A pseudospin-7/2 Bose gas with collision energies 0, 7, 7, 1: bounds for all particle numbers

N bosons share the 8 states of a pseudospin f = 7/2, such as the lowest Landau level of a sphere with 7 vortices. With n_F the number of pairs of total spin F = 1, 3, 5, 7,
H = 7 n₃ + 7 n₅ + n₇.
Bound the ground-state energy E_N for every N, and the energy per pair e = lim 2E_N/N².

After allowing for any numerical error, bounds are rounded outwards (lower ones down, upper ones up). Gaps and percentages come from the printed numbers.

The energy per pair is linear in the fractions x_F of pairs with each F, and any condensate bounds it from above. In one Zeeman state the x_F are squared Clebsch–Gordan coefficients, and the energies are about 1 for |7/2⟩, 3.769 for |5/2⟩, 4.357 for |3/2⟩ and 3.219 for |1/2⟩. The lowest has x = (0, 0, 0, 1). Among all superpositions of two Zeeman states, the following have the two lowest interior minima. The state √p |3/2⟩ + √(1 − p) |−1/2⟩ has (623/143) p² + (1381/429) (1 − p)² + (447/143) p(1 − p), which is at most 2.6028 at p = 0.372. The state √p |1/2⟩ + √(1 − p) |−1/2⟩ has (1381/429) p² + (1381/429) (1 − p)² + (4519/858) p(1 − p), which is 913/312 ≤ 2.9263 at p = 1/2. A search over all 8 amplitudes finds nothing below the best of these, so e ≤ 1.0000, with x ≈ (0, 0, 0, 1.000).

For k = 1, …, 7, the rank-k multipole's square, N + 2 Σ R_k(F) n_F with the 6j symbol R_k(F) = 8{7/2 7/2 F; 7/2 7/2 k}, isn't negative. So G_k = Σ R_k(F) x_F ≥ −1/(N − 1), which tends to 0. Minimizing over the x_F under such conditions bounds e from below. Start from e ≥ 0 at x₁ = 1, and each time impose the violated one that gains most.
1. G₆ = (−143 x₁ + 221 x₃ + 53 x₅ + x₇)/429 is −1/3 there. Imposing G₆ ≥ 0 gives e ≥ 0.9930, at x₁ = 1/144 and x₇ = 143/144. In its place, G₃ (which was −0.62) would give 0.7447, G₅ (which was −0.048) would give 0.7447 and G₁ (which was −0.94) would give 0.5462.
All 7 now hold. As Σ x_F = 1,
7 x₃ + 7 x₅ + x₇ = 143/144 + (143/48) G₆ + (161/36) x₃ + (203/36) x₅,
so for every N, (143/144) N(N − 1) − (143/48) N ≤ 2E_N ≤ N(N − 1).

Unrounded, the best condensate has G₁ ≈ 0.78, G₂ ≈ 0.47, G₃ ≈ 0.21, G₄ ≈ 0.071, G₅ ≈ 0.016, G₆ ≈ 0.0023, G₇ ≈ 0.00016. Its excess of 0.007 over 0.993 comes from the certificate's terms (multiplier times value in the unrounded state), led by (143/48)·0.00233 for G₆ (99%). The other 1% is rounding.

Any q of the bosons have at least the q-particle ground energy, so that energy per pair also bounds e. It can be taken for the plain H, or after subtracting the best multiples of the G_k.
q | levels | e ≥, plain | e ≥, with G_k | gap | time
2 | 4 | 0.0000 | 0.9930 | 0.24% | <1 ms
3 | 10 | 0.9999 | 0.9999 | 0.0034% | 30 ms
4 | 24 | 0.9999 | 0.9999 | 0.0034% | 40 ms
6 | 94 | 0.9999 | 0.9999 | 0.0034% | 60 ms
8 | 289 | 0.9999 | 0.9999 | 0.0034% | 0.1 s
Gaps are shares of 47/12 − 1.0000, the gain over the mean pair energy. So 0.9999 ≤ e ≤ 1.0000, with the lower bound from the row q = 3, whose own certificate isn't printed.

At finite N, the bounds on E_N are:
N | ≥ (same certificate) | ≥ (linear program at this N) | ≤ (diagonalization) | ≤ (condensate)
6 | 5.9 | 7.5 | 15.0 | 15.0
8 | 15.8 | 16.0 | 28.0 | 28.0
9 | 22.3 | 22.3 | 36.0 | 36.0
12 | 47.6 | 47.6 | 66.0 | 66.0
16 | 95.3 | 95.3 | 120.0 | 120.0